Choosing N-representability conditions beyond P, Q and G: one B–C π bond and two C–H σ bonds of the molecule C=BB(N)O

The molecule CH₅B₂NO (SMILES C=BB(N)O, with its heavy atoms numbered from the left). Bond lengths in Å: C–B2 1.39; C–H6, C–H7 1.08. We keep 6 electrons in 6 atom-centred combinations of RHF/6-31G orbitals, and freeze the other 30. They are 1 = sp(C→H7), 2 = s(H7), 3 = sp(C→H6), 4 = s(H6), 5 = p(C), 6 = p(B2).

H = Σ h_pq E_pq + ½ Σ (pq|rs)(E_pq E_rs − δ_qr E_ps), where E_pq = a_p†a_q + b_p†b_q, and a and b annihilate up and down electrons. Our bounds are for this finite model, defined by these rounded integrals, with h_pq = h_qp, (pq|rs) = (qp|rs) = (rs|pq) and all others zero. Repulsion integrals under 2 were replaced by their mean field. All energies are in millihartree.
h11 = −2772, h22 = −2050, h33 = −2771, h44 = −2049, h55 = −2515, h66 = −1570, h12 = −393, h13 = −113, h14 = −75, h23 = −75, h24 = −38, h34 = −392, h56 = −92
(11|11) = 790, (11|22) = 492, (11|33) = 649, (11|44) = 375, (11|55) = 602, (11|66) = 299, (22|22) = 815, (22|33) = 376, (22|44) = 259, (22|55) = 374, (22|66) = 218, (33|33) = 789, (33|44) = 491, (33|55) = 602, (33|66) = 299, (44|44) = 815, (44|55) = 374, (44|66) = 218, (55|55) = 598, (55|66) = 309, (66|66) = 502
(12|12) = 13, (13|13) = 70, (14|14) = 6, (15|15) = 66, (16|16) = 2, (23|23) = 6, (25|25) = 4, (34|34) = 13, (35|35) = 65, (36|36) = 2, (45|45) = 4, (56|56) = 6
(11|12) = −6, (11|13) = 30, (11|14) = 25, (11|23) = 10, (11|24) = −5, (11|34) = −25, (11|56) = −25, (22|12) = 17, (22|13) = 24, (22|14) = 16, (22|23) = −18, (22|24) = −4, (22|34) = −9, (22|56) = −8, (33|12) = −25, (33|13) = 31, (33|14) = 10, (33|23) = 25, (33|24) = −5, (33|34) = −6, (33|56) = −25, (44|12) = −9, (44|13) = 24, (44|14) = −18, (44|23) = 16, (44|24) = −4, (44|34) = 17, (44|56) = −8, (55|12) = −15, (55|13) = 15, (55|14) = 14, (55|23) = 14, (55|24) = −4, (55|34) = −15, (55|56) = −18, (66|12) = −4, (66|13) = −26, (66|14) = 5, (66|23) = 5, (66|24) = −2, (66|34) = −4, (66|56) = −9
(12|13) = 5, (12|23) = −3, (12|34) = 2, (12|56) = 2, (13|14) = −5, (13|23) = −5, (13|34) = 5, (13|56) = −6, (14|34) = −3, (15|16) = −7, (15|25) = 2, (15|35) = 31, (15|36) = −6, (15|45) = 3, (16|35) = −6, (25|35) = 3, (34|56) = 2, (35|36) = −7, (35|45) = 2

How cheaply can we bound the energy E of the lowest singlet to within 0.3? The variational 2-RDM (two-electron reduced density matrix) lower bound, or bootstrap, is a semidefinite program. Its unknowns are the one- and two-body moments (expectation values), and it minimizes ⟨H⟩ under conditions that the true state meets. The moments that it finds, the minimizer, need not be those of any state. They can be taken real, and averaged over spin rotations and the changes of orbitals' signs that leave H unchanged. We start with the sum rules ⟨N⟩ = 6, ⟨E_pq N⟩ = 6⟨E_pq⟩ and ⟨S²⟩ = 0, and with ⟨O†O⟩ ≥ 0 for every O that removes two electrons (the P condition), adds two (Q) or moves one (G). At each step we try further conditions, going on to larger ones, up to a limit, if none gains much. We shortlist them by their results, and from that list keep the cheapest that meets the target, or else the cheapest that gains at least three quarters as much as the best.

For orbital 1, say, α1 = a1†a1, β1 = b1†b1, α1′ = 1 − α1, n1 = E11, q1 = n1 − 1, S1 is its spin, and s1 projects on single occupation. A configuration lists the number of electrons in each orbital. The upper bound comes from a trial state, here the lowest singlet eigenvector, at −9586.224. Its main configurations, with their weights rounded down, are 111111 22.0%, 201111 10.5%, 112011 10.5%, 111120 7.7%, 110211 5.4%, 021111 5.4%. Numbers are computed in floating point unless they are called proved. Proved bounds are rounded outwards. Unproved energies and gains can be off by 1 in their last digit, as we round them so that they add up. Working uses the printed numbers, an expectation value given without working uses the unrounded moments, and a 0 may be a small number rounded.

Step 1. P, Q and G give −9591.229, which leaves a gap of 5.005. We show a few of the moments, rounded, in units of 10⁻⁴. We mostly pick ones that differ a lot from the trial state's, or that a test below depends on.
moment | meaning | trial state | minimizer
s1 | sp(C→H7) singly occupied | 5772 | 5860
s2 | s(H7) singly occupied | 5769 | 5855
S1·S2 | spin correlation of sp(C→H7) and s(H7) | −4308 | −4387
S3·S4 | spin correlation of sp(C→H6) and s(H6) | −4312 | −4390
S5·S6 | spin correlation of p(C) and p(B2) | −4917 | −4961
E31 | an electron from sp(C→H7) to sp(C→H6) | −276 | −272
E61E53 | electrons from sp(C→H7) to p(B2) and from sp(C→H6) to p(C) | 26 | 209
Against the trial state, the minimizer changes the terms of H that move no electrons by −6.56. Among the others, it saves most on moving an electron from sp(C→H7) to sp(C→H6) (−1.53).

To find the numbered tests, we scan thousands of simple inequalities at the minimizer, and pick a few that it breaks, favouring short ones with a large estimated gain. For contrast, we sometimes add one that it meets.

Erdahl's T1 condition is ⟨O†O + OO†⟩ ≥ 0 for any sum O of products of three annihilators. The three-body terms cancel.
(1) This tests the amplitude for moving two electrons from s(H7) and sp(C→H6) to p(C) and p(B2) with the T1 operators u = a1a5a6, v = a2a3a4 and w = a4a5a6, writing (u,v) for ⟨u†v + vu†⟩.
(u,u) = ⟨α1α5α6 + α1′α5′α6′⟩ = ⟨¼ + ¼ q1q5 + ¼ q1q6 + ¼ q5q6 + ⅓ S1·S5 + ⅓ S1·S6 + ⅓ S5·S6⟩ = 2500 + ¼(−67) + ¼(64) + ¼(−3363) + ⅓(192) + ⅓(−198) + ⅓(−4961) ≈ 2.8
(v,v) = ⟨α2α3α4 + α2′α3′α4′⟩ = ⟨¼ + ¼ q2q3 + ¼ q2q4 + ¼ q3q4 + ⅓ S2·S3 + ⅓ S2·S4 + ⅓ S3·S4⟩ = 2500 + ¼(31) + ¼(−37) + ¼(−4134) + ⅓(−103) + ⅓(106) + ⅓(−4390) ≈ 2.7
(w,w) = ⟨α4α5α6 + α4′α5′α6′⟩ = ⟨¼ + ¼ q4q5 + ¼ q4q6 + ¼ q5q6 + ⅓ S4·S5 + ⅓ S4·S6 + ⅓ S5·S6⟩ = 2500 + ¼(66) + ¼(−67) + ¼(−3363) + ⅓(−195) + ⅓(188) + ⅓(−4961) = 3
(u,v) = 0
(u,w) = ⟨−a4†a1 + a4†a1α5 + a4†a1α6⟩ = ⟨−⅙ E41 + ⅙ E41q5 + ⅙ E41q6 − ⅙ E51E45 − ⅙ E61E46⟩ = −⅙(28) + ⅙(−14) + ⅙(−10) − ⅙(25) − ⅙(−34) ≈ −7.2
(v,w) = ⟨a5†a6†a3a2⟩ = ⟨⅙ E52E63 − ⅙ E62E53⟩ = ⅙(40) − ⅙(−29) = 11.5
For O = u − v + w, (O,O) = 2.8 + 2.7 + 3 − 2(0) + 2(−7.2) − 2(11.5) = −28.9, which is impossible. The trial state gives 8.5. Mixing in 28.9/37.4 ≈ 77% of the trial state would repair it, so alone it can close at most that much of the gap.

(2) The spin of p(B2) can couple to p(C) only while that holds one electron, and S5·S6 is −¾ in a singlet and ¼ in a triplet. So S5·S6 ≥ −¾ s5.
⟨¾ s5 + S5·S6⟩ = ¾(6630) + (−4961) = 11.5, so it holds. The trial state gives 23.2.

T2 is like T1, but for products of a creator followed by two annihilators.
(3) This tests the amplitude for moving two electrons from sp(C→H7) and sp(C→H6) to p(C) and p(B2) with the T2 operators u = b4†a3a4, v = b1†a5a6 and w = b5†a3a5.
(u,u) = ⟨α3α4β4′ + α3′α4′β4⟩ = ⟨½ s4 + ⅔ S3·S4⟩ = ½(5858) + ⅔(−4390) ≈ 2.3
(v,v) = ⟨β1′α5α6 + β1α5′α6′⟩ = ⟨¼ − ¼ q1q5 − ¼ q1q6 + ¼ q5q6 + ⅓ S1·S5 + ⅓ S1·S6 + ⅓ S5·S6⟩ = 2500 − ¼(−67) − ¼(64) + ¼(−3363) + ⅓(192) + ⅓(−198) + ⅓(−4961) ≈ 4.3
(w,w) = ⟨α3α5β5′ + α3′α5′β5⟩ = ⟨½ s5 + ⅔ S3·S5⟩ = ½(6630) + ⅔(189) = 3441
(u,v) = 0
(u,w) = ⟨−a4†b5†b4a5⟩ = ⟨⅔ S4·S5⟩ = ⅔(−195) = −130
(v,w) = ⟨a6†b5†b1a3⟩ = ⟨⅓ E51E63 + ⅙ E61E53⟩ = ⅓(208) + ⅙(209) ≈ 104
For O = 19u − 12v + w, (O,O) = 361(2.3) + 144(4.3) + 3441 − 456(0) + 38(−130) − 24(104) = −2545.5, which is impossible. The trial state gives 3954. So alone it can close at most 2545.5/6499.5 ≈ 39% of the gap.

Braces limit O to some orbitals. Three sets in braces give the orbitals for each of O's three factors. Doublet or quartet limits O to that spin. We can ask that a few orbitals have a positive reduced density matrix, with only the electron numbers and spins that the other orbitals can complete. Its higher moments are new unknowns, shared with any other condition on those orbitals.
A condition's cost is its number of Lagrange multipliers: one for an equation or inequality, and r(r + 1)/2 for each spin block with r rows, which makes 2034 for P, Q and G. Its least eigenvalue is that of its matrix at the current minimizer, in the moments' units, with a row for each distinct product of operators. Its gain is the rise in the bound when we add it and solve again. A density matrix has a row for each allowed state. Higher moments are chosen to make the least eigenvalue as large as possible, even where kept conditions share them.
To search for good orbitals for a type of condition, we estimate the gains of many choices, solve with up to three of the most promising, and list the best. Other candidates may just take the orbitals of a numbered test. In all we solve with 12 conditions, and list 7.
condition | cost | least eigenvalue | gain
(1) alone | 1 | – | 0.205
(3) alone | 1 | – | 0.126
(1) with any coefficients | 6 | −11 | 0.208
T2 on {1,2} | 39 | 3.0 | 0.000
T1 on {3,5}{3,5}{2,4,6} | 84 | −23 | 0.930
density matrix of {1,3,4} | 105 | −0.98 | 0.746
quartet T1 | 210 | −19 | 0.952
We keep T1 on {3,5}{3,5}{2,4,6}, and the gap falls to 4.075.

Step 2. The unit is now 10⁻⁵.
moment | meaning | trial state | minimizer
S1·S2 | spin correlation of sp(C→H7) and s(H7) | −43078 | −43790
S1·S6 | spin correlation of sp(C→H7) and p(B2) | −1807 | −2011
S2·S4 | spin correlation of s(H7) and s(H6) | 1029 | 1241
E31 | an electron from sp(C→H7) to sp(C→H6) | −2760 | −3190
E41E32 | electrons from sp(C→H7) to s(H6) and from s(H7) to sp(C→H6) | 1007 | 1393

(4) This tests the amplitude for moving two electrons from sp(C→H7) and sp(C→H6) to p(C) and p(B2) with the T2 operators u = b6†a1a2, v = b6†a3a4 and w = b3†a2a5.
(u,u) = ⟨α1α2β6′ + α1′α2′β6⟩ = ⟨¼ + ¼ q1q2 − ¼ q1q6 − ¼ q2q6 + ⅓ S1·S2 + ⅓ S1·S6 + ⅓ S2·S6⟩ = −9, which is already impossible
(v,v) = ⟨α3α4β6′ + α3′α4′β6⟩ = ⟨¼ + ¼ q3q4 − ¼ q3q6 − ¼ q4q6 + ⅓ S3·S4 + ⅓ S3·S6 + ⅓ S4·S6⟩ = 39
(w,w) = ⟨α2β3′α5 + α2′β3α5′⟩ = ⟨¼ − ¼ q2q3 + ¼ q2q5 − ¼ q3q5 + ⅓ S2·S3 + ⅓ S2·S5 + ⅓ S3·S5⟩ = 24800
(u,v) = ⟨a3†a4†a2a1⟩ = ⟨⅙ E31E42 − ⅙ E41E32⟩ = −46
(u,w) = ⟨a5†b6†b3a1⟩ = ⟨⅓ E51E63 + ⅙ E61E53⟩ = 1005
(v,w) = 0
For O = 20u + 8v − w, (O,O) = 400(−9) + 64(39) + 24800 + 320(−46) − 40(1005) − 16(0) = −31224, which is impossible. The trial state gives 37618.

(5) This tests the amplitude for moving two electrons from sp(C→H7) and s(H7) to sp(C→H6) and s(H6) with the T1 operators u = a1a2a6 and v = a3a4a6.
(u,u) = ⟨α1α2α6 + α1′α2′α6′⟩ = ⟨¼ + ¼ q1q2 + ¼ q1q6 + ¼ q2q6 + ⅓ S1·S2 + ⅓ S1·S6 + ⅓ S2·S6⟩ = 0
(v,v) = ⟨α3α4α6 + α3′α4′α6′⟩ = ⟨¼ + ¼ q3q4 + ¼ q3q6 + ¼ q4q6 + ⅓ S3·S4 + ⅓ S3·S6 + ⅓ S4·S6⟩ = 23
(u,v) = ⟨a3†a4†a2a1⟩ = ⟨⅙ E31E42 − ⅙ E41E32⟩ = −46
For O = u + v, (O,O) = 0 + 23 + 2(−46) = −69, which is impossible. The trial state gives 15.7. So alone it can close at most 69/84.7 ≈ 81% of the gap.

We solve with 14 conditions, and list 9.
condition | cost | least eigenvalue | gain
(5) alone | 1 | – | 0.092
(4) with any coefficients | 6 | −69 | 0.208
T1 on {6}{1,3}{2,4} | 46 | −60 | 0.190
density matrix of {1,2,3} | 105 | −11 | 0.576
T1 on {5}{2,6}{1,2,3,5,6} | 120 | −173 | 0.790
quartet T1 | 210 | −149 | 0.740
density matrices of all pairs | 225 | −10 | 0.047
T2 on {3,6}†{2,4}{1,3,5} | 378 | −86 | 0.334
T2 on {1,2,3} | 423 | −100 | 0.270
We keep T1 on {5}{2,6}{1,2,3,5,6}, and the gap falls to 3.285.

Step 3.
moment | meaning | trial state | minimizer
S1·S2 | spin correlation of sp(C→H7) and s(H7) | −43078 | −43530
S1·S6 | spin correlation of sp(C→H7) and p(B2) | −1807 | −2258
S2·S5 | spin correlation of s(H7) and p(C) | −1809 | −2255
E41 | an electron from sp(C→H7) to s(H6) | 333 | 546
E42 | an electron from s(H7) to s(H6) | 2935 | 3669

(6) This tests the amplitude for moving two electrons from sp(C→H7) and s(H7) to sp(C→H6) and s(H6) with the T2 operators u = b5†a1a2, v = b5†a3a4 and w = b5†a5a6.
(u,u) = ⟨α1α2β5′ + α1′α2′β5⟩ = ⟨¼ + ¼ q1q2 − ¼ q1q5 − ¼ q2q5 + ⅓ S1·S2 + ⅓ S1·S5 + ⅓ S2·S5⟩ = 20
(v,v) = ⟨α3α4β5′ + α3′α4′β5⟩ = ⟨¼ + ¼ q3q4 − ¼ q3q5 − ¼ q4q5 + ⅓ S3·S4 + ⅓ S3·S5 + ⅓ S4·S5⟩ = 17
(w,w) = ⟨α5β5′α6 + α5′β5α6′⟩ = ⟨½ s5 + ⅔ S5·S6⟩ = 252
(u,v) = ⟨a3†a4†a2a1⟩ = ⟨⅙ E31E42 − ⅙ E41E32⟩ = −34
(u,w) = ⟨a5†a6†a2a1⟩ = ⟨⅙ E51E62 − ⅙ E61E52⟩ = −39
(v,w) = ⟨a5†a6†a4a3⟩ = ⟨⅙ E53E64 − ⅙ E63E54⟩ = −54
For O = 2u + 2v + w, (O,O) = 4(20) + 4(17) + 252 + 8(−34) + 4(−39) + 4(−54) = −244, which is impossible. The trial state gives 81. So alone it can close at most 244/325 ≈ 75% of the gap.

We solve with 11 conditions, and list 6.
condition | cost | least eigenvalue | gain
(6) alone | 1 | – | 0.109
(6) with any coefficients | 6 | −31 | 0.111
T2 on {1,2} | 39 | 84 | 0.000
density matrix of {1,2,3} | 105 | −9.3 | 0.398
quartet T1 | 210 | −102 | 0.540
T1 on {1,3}{2,4}{1,2,3,4,6} | 336 | −162 | 0.947
We keep T1 on {1,3}{2,4}{1,2,3,4,6}, and the gap falls to 2.338.

Step 4. The unit is now 10⁻⁴.
moment | meaning | trial state | minimizer
q3q5 | excess electrons in sp(C→H6) times excess electrons in p(C) | −66 | −96
S1·S4 | spin correlation of sp(C→H7) and s(H6) | −110 | −100
S1·S6 | spin correlation of sp(C→H7) and p(B2) | −181 | −193
E42 | an electron from s(H7) to s(H6) | 293 | 336
E51E53 | electrons from sp(C→H7) to p(C) and from sp(C→H6) to p(C) | −33 | −103
Against the trial state, the minimizer changes the terms of H that move no electrons by −2.38. Among the others, it saves most on moving an electron from s(H7) to s(H6) (−0.51), then two electrons from sp(C→H7) and sp(C→H6) to p(C) (−0.43), then two electrons from sp(C→H7) and sp(C→H6) to p(C) and p(B2) (−0.30).

We solve with 23 conditions, and list 9.
condition | cost | least eigenvalue | gain
T2 on {1,2} | 39 | 11 | 0.000
quartet T1 on {1,3,4,5,6} | 55 | −4.7 | 0.021
density matrix of {1,3,4} | 105 | −0.41 | 0.087
quartet T1 | 210 | −7.2 | 0.178
density matrices of all pairs | 225 | 0.30 | 0.000
T1 on {5,6}{1,4,6}{1,3,4,6} | 396 | −10 | 0.193
T2 on {5,6}†{1,2,3,4}{1,2,3,4} | 606 | −13 | 0.378
density matrix of {1,3,5,6} | 860 | −0.43 | 0.898
T1 on {1,2,3,5,6} | 875 | −15 | 0.536
We keep the density matrix of {1,3,5,6}, and the gap falls to 1.440.

Step 5.
moment | meaning | trial state | minimizer
S1·S4 | spin correlation of sp(C→H7) and s(H6) | −110 | −90
S2·S3 | spin correlation of s(H7) and sp(C→H6) | −110 | −91
S2·S4 | spin correlation of s(H7) and s(H6) | 103 | 89
E31 | an electron from sp(C→H7) to sp(C→H6) | −276 | −272
E51² | a pair from sp(C→H7) to p(C) | −63 | −91

We solve with 9 conditions, and list 4.
condition | cost | least eigenvalue | gain
quartet T1 | 210 | −4.7 | 0.108
T2 on {1,3,4} | 423 | −2.7 | 0.012
density matrix of {1,2,3,4} | 860 | −0.97 | 1.185
T1 on {1,2,3,4,5} | 875 | −15 | 0.491
We keep the density matrix of {1,2,3,4}, and the gap falls to 0.255.

T2′ extends T2 by letting each of its two squares add its own single annihilators, on any of the same orbitals, to O.
These five additions cost 2260, and meet the target. Leaving out each addition in turn would lose 0.000, 0.000, 0.000, 1.333 and 1.185. So T1 on {1,3}{2,4}{1,2,3,4,6}, the costliest that the target can spare, could now be dropped, which would save 336 and leave a gap of 0.255. For comparison, P, Q and G would leave 0.603 with all of T1 at a cost of 2695, or 0.057 with all of T2′ at a cost of 30201.

For the conditions that we kept, the Lagrange multipliers write H as a constant plus terms with nonnegative expectation values (a sum-of-squares certificate, too long to print). Rounding them and the trial state, checking in exact arithmetic and rounding the result outwards proves −9586.480 ≤ E ≤ −9586.223.
Evaluating the certificate in the trial state shows where the remaining gap is, rounded so as to add up: 0.010 in P, 0.016 in Q, 0.169 in G, 0.016 in the density matrix of {1,3,5,6} and 0.044 in the density matrix of {1,2,3,4}. The other conditions have under 0.001 each.